Ranking nine arrangements of H₆⁴⁺ at R = 1.25 bohr

Two electrons (three for doublets and quartets) move in the continuum around fixed charges Z = 1, 1, 1, 1, 1 and 1. In atomic units Ĥ is the sum of h = −∇²/2 − ΣZ/r for each electron and the Coulomb energies among the electrons and among the centres. With R = 1.25, the shapes are:
(a) H(1), H(2), H(3), H(4), H(5) and H(6) lie on a line in that order, with spacing R (D∞h)
(b) H(1) and H(2) are the poles of a regular octahedron with every edge R, and H(3), H(4), H(5) and H(6) go round its equator (Oh)
(c) H(2), H(3), H(4), H(5) and H(6) go round a regular pentagon, at a distance R from H(1) at its centre (D5h)
(d) H(1) is the apex of a pentagonal pyramid with every edge R, and H(2), H(3), H(4), H(5) and H(6) go round its base (C5v)
(e) H(1), H(2), H(3), H(4), H(5) and H(6) go round a regular hexagon of side R (D6h, in the xy plane, with H(1) at (1.25, 0, 0))
(f) H(2) and H(3) are the poles of a trigonal bipyramid and H(4), H(5) and H(6) its equator, all at a distance R from H(1) at its centre (D3h)
(g) a right triangular prism with every edge R has H(1), H(2) and H(3) at its base, and H(4), H(5) and H(6) above them in that order (D3h)
(h) H(1), H(2) and H(3) are one row of a square grid of spacing R, and H(4), H(5) and H(6) lie beside them in that order (D2h, in the xy plane, with H(1) at (−0.63, −1.25, 0) and H(2) at (−0.63, 0, 0))
(i) H(1), H(2) and H(3) form an equilateral triangle of side 2R, and H(4), H(5) and H(6) are the midpoints of the sides opposite them, in that order (D3h)
How are their lowest singlets, triplets, doublets and quartets ordered?

Bounds are rounded outwards (lower ones down, upper ones up). Widths come from the printed bounds.

Each shape's own Coulomb energy, and certified bounds on its lowest one-electron levels, are:

shape | centres' energy | lower bounds on the levels of h
(a) | 5·1/1.25 + 4·1/2.5 + 3·1/3.75 + 2·1/5 + 1/6.25 = 6.96 | 1σg −3.1846, 1σu −2.8124, 2σg −2.3906
(b) | 12·1/1.25 + 3·1/1.768 ≈ 11.297 | 1a₁g −4.872, 1t₁u −3.296, 2a₁g −2.196
(c) | 5·1/1.25 + 5·1/1.469 + 5·1/2.378 ≈ 9.506 | 1a₁′ −4.271, 1e₁′ −3.144, 1a₂″ −2.452
(d) | 10·1/1.25 + 5·1/2.023 ≈ 10.472 | 1a₁ −4.568, 1e₁ −3.303, 2a₁ −2.797
(e) | 6·1/1.25 + 6·1/2.165 + 3·1/2.5 ≈ 8.771 | 1a₁g −3.851, 1e₁u −3.098, 1a₂u −2.300
(f) | 5·1/1.25 + 6·1/1.7678 + 3·1/2.1651 + 1/2.5 ≈ 9.180 | 1a₁′ −4.228, 1a₂″ −2.994, 1e′ −2.891
(g) | 9·1/1.25 + 6·1/1.768 ≈ 10.594 | 1a₁′ −4.615, 1a₂″ −3.342, 1e′ −3.136
(h) | 7·1/1.25 + 4·1/1.768 + 2·1/2.5 + 2·1/2.795 ≈ 9.378 | 1ag −4.159, 1b₂u −3.269, 1b₃u −2.970
(i) | 9·1/1.25 + 3·1/2.165 + 3·1/2.5 ≈ 9.786 | 1a₁′ −4.343, 1e′ −3.195, 1a₂″ −2.473

The electrons' repulsion is positive, so filling those levels gives a lower bound, called bare. Bazley's bound restores part of the repulsion, by the Cauchy–Schwarz inequality 1/r₁₂ ≥ (Q r₁₂ Q)⁻¹ on a set Q of orbital pairs. Correlated Gaussians give the upper bound. If that lies below Bazley's bound ρ on the next level of the same symmetry (or a later one, if several are treated together), their residual, weighted by the inverse kinetic energy, gives a third lower bound (Temple and Lehmann). The lowest singlet has no node and so is totally symmetric, while for other spins the lower bounds are taken over every symmetry and Gaussians are tried in the likeliest. The leading configurations' weights are uncertified. Energies below include the centres' own, unrounded. Each enclosure's width is divided by the difference between the table's highest and lowest upper bounds, and braces group overlapping enclosures.

singlet | lowest found | bare | Bazley | best enclosure | width
(a) | ¹Σg⁺ (1σg)² 86% | 0.590 | 1.196 | [1.2117300, 1.2117683] | 0.0030%
(b) | ¹A₁g (1a₁g)² 98% | 1.553 | 2.449 | [2.4943819, 2.4944345] | 0.0041%
(c) | ¹A₁′ (1a₁′)² 97% | 0.963 | 1.789 | [1.82354745, 1.82355640] | 0.00070%
(d) | ¹A₁ (1a₁)² 97% | 1.336 | 2.198 | [2.2287564, 2.2288499] | 0.0073%
(e) | ¹A₁g (1a₁g)² 96% | 1.069 | 1.754 | [1.7757590, 1.7757896] | 0.0024%
(f) | ¹A₁′ (1a₁′)² 97% | 0.723 | 1.550 | [1.5950964, 1.5951254] | 0.0023%
(g) | ¹A₁′ (1a₁′)² 97% | 1.364 | 2.211 | [2.2513486, 2.2513715] | 0.0018%
(h) | ¹Ag (1ag)² 96% | 1.060 | 1.840 | [1.8772354, 1.8772950] | 0.0046%
(i) | ¹A₁′ (1a₁′)² 97% | 1.099 | 1.932 | [1.9669119, 1.9669317] | 0.0015%

So (a) < (f) < (e) < (c) < (h) < (i) < (d) < (g) < (b), with (a) the lowest of these by at least 0.3833281. Of 36 comparisons with the upper bounds, the bare bounds settle 3, Bazley's 35 and the best 36. Without the centres' energy the order is (b) < (g) < (d) < (i) < (c) < (f) < (h) < (e) < (a).

triplet | lowest found | bare | Bazley | best enclosure | width
(a) | ³Σu⁺ 1σg 1σu 97% | 0.963 | 1.343 | [1.3470248, 1.3470501] | 0.0010%
(b) | ³T₁u 1a₁g 1t₁u 99% | 3.129 | 3.752 | [3.771021, 3.771125] | 0.0043%
(c) | ³E₁′ 1a₁′ 1e₁′ 99% | 2.090 | 2.649 | [2.6586856, 2.6587281] | 0.0018%
(d) | ³E₁ 1a₁ 1e₁ 99% | 2.601 | 3.194 | [3.202896, 3.203363] | 0.019%
(e) | ³E₁u 1a₁g 1e₁u 99% | 1.822 | 2.317 | [2.324837, 2.324965] | 0.0053%
(f) | ³A₂″ 1a₁′ 1a₂″ 99% | 1.957 | 2.511 | [2.5288056, 2.5288464] | 0.0017%
(g) | ³A₂″ 1a₁′ 1a₂″ 99% | 2.637 | 3.231 | [3.2482905, 3.2483520] | 0.0025%
(h) | ³B₂u 1ag 1b₂u 99% | 1.950 | 2.473 | [2.4845520, 2.4845996] | 0.0020%
(i) | ³E′ 1a₁′ 1e′ 99% | 2.247 | 2.815 | [2.823929, 2.824136] | 0.0085%

So (a) < (e) < (h) < (f) < (c) < (i) < (d) < (g) < (b), with (a) the lowest of these by at least 0.9777869. Of 36 comparisons with the upper bounds, the bare bounds settle 19, Bazley's 36 and the best 36. Without the centres' energy the order is (b) < (g) < (d) < (i) < (h) < (c) < (f) < (e) < (a).

doublet | lowest found | bare | Bazley | best enclosure | width
(b) | ²T₁u | −1.743 | 0.476 | [0.5440, 0.5678] | 3.0%
(c) | ²E₁′ | −2.181 | −0.163 | [−0.1254, −0.1038] | 2.8%
(d) | ²E₁ | −1.967 | 0.167 | [0.2051, 0.2236] | 2.4%
(e) | ²E₁u | −2.029 | −0.242 | [−0.2081, −0.1961] | 1.5%
(f) | ²A₂″ | −2.271 | −0.276 | [−0.2142, −0.1955] | 2.4%
(g) | ²A₂″ | −1.978 | 0.153 | [0.2211, 0.2393] | 2.3%
(h) | ²B₂u | −2.209 | −0.286 | [−0.2381, −0.2156] | 2.9%

No doublet was sought for (a) or (i). For the others (h) < {(f), (e)} < (c) < {(d), (g)} < (b), with (h) the lowest of these by at least 0.0014. Of 21 comparisons with the upper bounds, the bare bounds settle 0, Bazley's 17 and the best 19. Without the centres' energy the order is (b) < (g) < (d) < {(c), (h)} < (f) < (e).

quartet | lowest found | bare | Bazley | best enclosure | width
(b) | ⁴T₁g | −0.167 | 1.661 | [1.69620, 1.70623] | 0.68%
(c) | ⁴A₂′ | −1.054 | 0.582 | [0.59976, 0.60303] | 0.22%
(d) | ⁴A₂ | −0.702 | 1.044 | [1.06156, 1.06523] | 0.25%
(e) | ⁴A₂g | −1.276 | 0.222 | [0.23962, 0.24107] | 0.099%
(f) | ⁴E″ | −0.934 | 0.676 | [0.6961, 0.7146] | 1.3%
(g) | ⁴E″ | −0.499 | 1.253 | [1.2600, 1.2983] | 2.6%
(h) | ⁴B₁g | −1.020 | 0.570 | [0.5819, 0.6028] | 1.4%

No quartet was sought for (a) or (i). For the others (e) < {(h), (c)} < (f) < (d) < (g) < (b), with (e) the lowest of these by at least 0.34083. Of 21 comparisons with the upper bounds, the bare bounds settle 0, Bazley's 20 and the best 20. Without the centres' energy the order is (b) < (d) < (g) < (c) < (h) < (e) < (f).